Kambe's coupling scheme for a Heisenberg magnet on a tetrahedron

Site i has spin sᵢ and spin vector Sᵢ (ħ = 1). Find the lowest eigenvalue E₀, and the fields h at which the magnetization jumps when −hΣᵢ Sᵢᶻ is added, for
  (a) H = 3S₁·S₂ + 3S₁·S₃ + S₁·S₄ + S₂·S₃ + S₂·S₄ + S₃·S₄, with all spins 3/2
  (b) H = 2S₁·S₂ + 2S₁·S₃ + S₁·S₄ + 3S₂·S₃ + S₂·S₄ + S₃·S₄, with all spins 1/2
  (c) H = 3S₁·S₂ + 3S₁·S₃ + 2S₁·S₄ + S₂·S₃ + 2S₂·S₄ + 2S₃·S₄, with all spins 3/2
  (d) H = 4S₁·S₂ + 4S₁·S₃ + 3S₁·S₄ + S₂·S₃ + 3S₂·S₄ + 3S₃·S₄, with all spins 3/2

(a) Let A = S₂ + S₃, B = S₁ + A, S = B + S₄. Then
  H = S₂·S₃ + 3S₁·A + B·S₄ = −A² + B² + (1/2)S² − 45/4.
These squares commute, a group of spin p has the square p(p + 1), and only the triangle rule ties their spins. For each spin of each group, keep the least sum of the terms within it, with the spins of its two parts that reach it:
  For A, spin 0 gives 0; 1 gives −2; 2 gives −6; 3 gives −12
  For B, spin 1/2 from (3/2, 2) gives −6 + 3/4 = −21/4; 3/2 from (3/2, 3) gives −12 + 15/4 = −33/4; 5/2 from (3/2, 3) gives −12 + 35/4 = −13/4; 7/2 from (3/2, 3) gives −12 + 63/4 = 15/4; 9/2 from (3/2, 3) gives −12 + 99/4 = 51/4
  For S, spin 0 from (3/2, 3/2) gives −33/4; 1 from (3/2, 3/2) gives −33/4 + 1 = −29/4; 2 from (3/2, 3/2) gives −33/4 + 3 = −21/4; 3 from (3/2, 3/2) gives −33/4 + 6 = −9/4; 4 from (5/2, 3/2) gives −13/4 + 10 = 27/4; 5 from (7/2, 3/2) gives 15/4 + 15 = 75/4; 6 from (9/2, 3/2) gives 51/4 + 21 = 135/4

So E₀ = −33/4 − 45/4 = −39/2, at total spin 0. Minimizing each square separately would give −45/2, 15% too low. The slopes of the lower convex hull of the last line are the fields: the magnetization jumps to 1 at h = 1, to 2 at h = 2, to 3 at h = 3, to 4 at h = 9, to 5 at h = 12 and to 6 at h = 15.

(b) With the same groups,
  H = 3S₂·S₃ + 2S₁·A + B·S₄ = (1/2)A² + (1/2)B² + (1/2)S² − 27/8.
The least partial sums are
  For A, spin 0 gives 0; 1 gives 1
  For B, spin 1/2 from (1/2, 0) gives 3/8; 3/2 from (1/2, 1) gives 1 + 15/8 = 23/8
  For S, spin 0 from (1/2, 1/2) gives 3/8; 1 from (1/2, 1/2) gives 3/8 + 1 = 11/8; 2 from (3/2, 1/2) gives 23/8 + 3 = 47/8

So E₀ = 3/8 − 27/8 = −3, at total spin 0. Every square is at its own optimum. The magnetization jumps to 1 at h = 1 and to 2 at h = 9/2.

(c) With the same groups,
  H = S₂·S₃ + 3S₁·A + 2B·S₄ = −A² + (1/2)B² + S² − 105/8.
The least partial sums are
  For A, spin 0 gives 0; 1 gives −2; 2 gives −6; 3 gives −12
  For B, spin 1/2 from (3/2, 2) gives −6 + 3/8 = −45/8; 3/2 from (3/2, 3) gives −12 + 15/8 = −81/8; 5/2 from (3/2, 3) gives −12 + 35/8 = −61/8; 7/2 from (3/2, 3) gives −12 + 63/8 = −33/8; 9/2 from (3/2, 3) gives −12 + 99/8 = 3/8
  For S, spin 0 from (3/2, 3/2) gives −81/8; 1 from (3/2, 3/2) gives −81/8 + 2 = −65/8; 2 from (3/2, 3/2) gives −81/8 + 6 = −33/8; 3 from (3/2, 3/2) gives −81/8 + 12 = 15/8; 4 from (5/2, 3/2) gives −61/8 + 20 = 99/8; 5 from (7/2, 3/2) gives −33/8 + 30 = 207/8; 6 from (9/2, 3/2) gives 3/8 + 42 = 339/8

So E₀ = −81/8 − 105/8 = −93/4, at total spin 0. Minimizing each square separately would give −99/4, 6.5% too low. The magnetization jumps to 1 at h = 2, to 2 at h = 4, to 3 at h = 6, to 4 at h = 21/2, to 5 at h = 27/2 and to 6 at h = 33/2.

(d) With the same groups,
  H = S₂·S₃ + 4S₁·A + 3B·S₄ = −(3/2)A² + (1/2)B² + (3/2)S² − 135/8.
The least partial sums are
  For A, spin 0 gives 0; 1 gives −3; 2 gives −9; 3 gives −18
  For B, spin 1/2 from (3/2, 2) gives −9 + 3/8 = −69/8; 3/2 from (3/2, 3) gives −18 + 15/8 = −129/8; 5/2 from (3/2, 3) gives −18 + 35/8 = −109/8; 7/2 from (3/2, 3) gives −18 + 63/8 = −81/8; 9/2 from (3/2, 3) gives −18 + 99/8 = −45/8
  For S, spin 0 from (3/2, 3/2) gives −129/8; 1 from (3/2, 3/2) gives −129/8 + 3 = −105/8; 2 from (3/2, 3/2) gives −129/8 + 9 = −57/8; 3 from (3/2, 3/2) gives −129/8 + 18 = 15/8; 4 from (5/2, 3/2) gives −109/8 + 30 = 131/8; 5 from (7/2, 3/2) gives −81/8 + 45 = 279/8; 6 from (9/2, 3/2) gives −45/8 + 63 = 459/8

So E₀ = −129/8 − 135/8 = −33, at total spin 0. Minimizing each square separately would give −69/2, 4.5% too low. The magnetization jumps to 1 at h = 3, to 2 at h = 6, to 3 at h = 9, to 4 at h = 29/2, to 5 at h = 37/2 and to 6 at h = 45/2.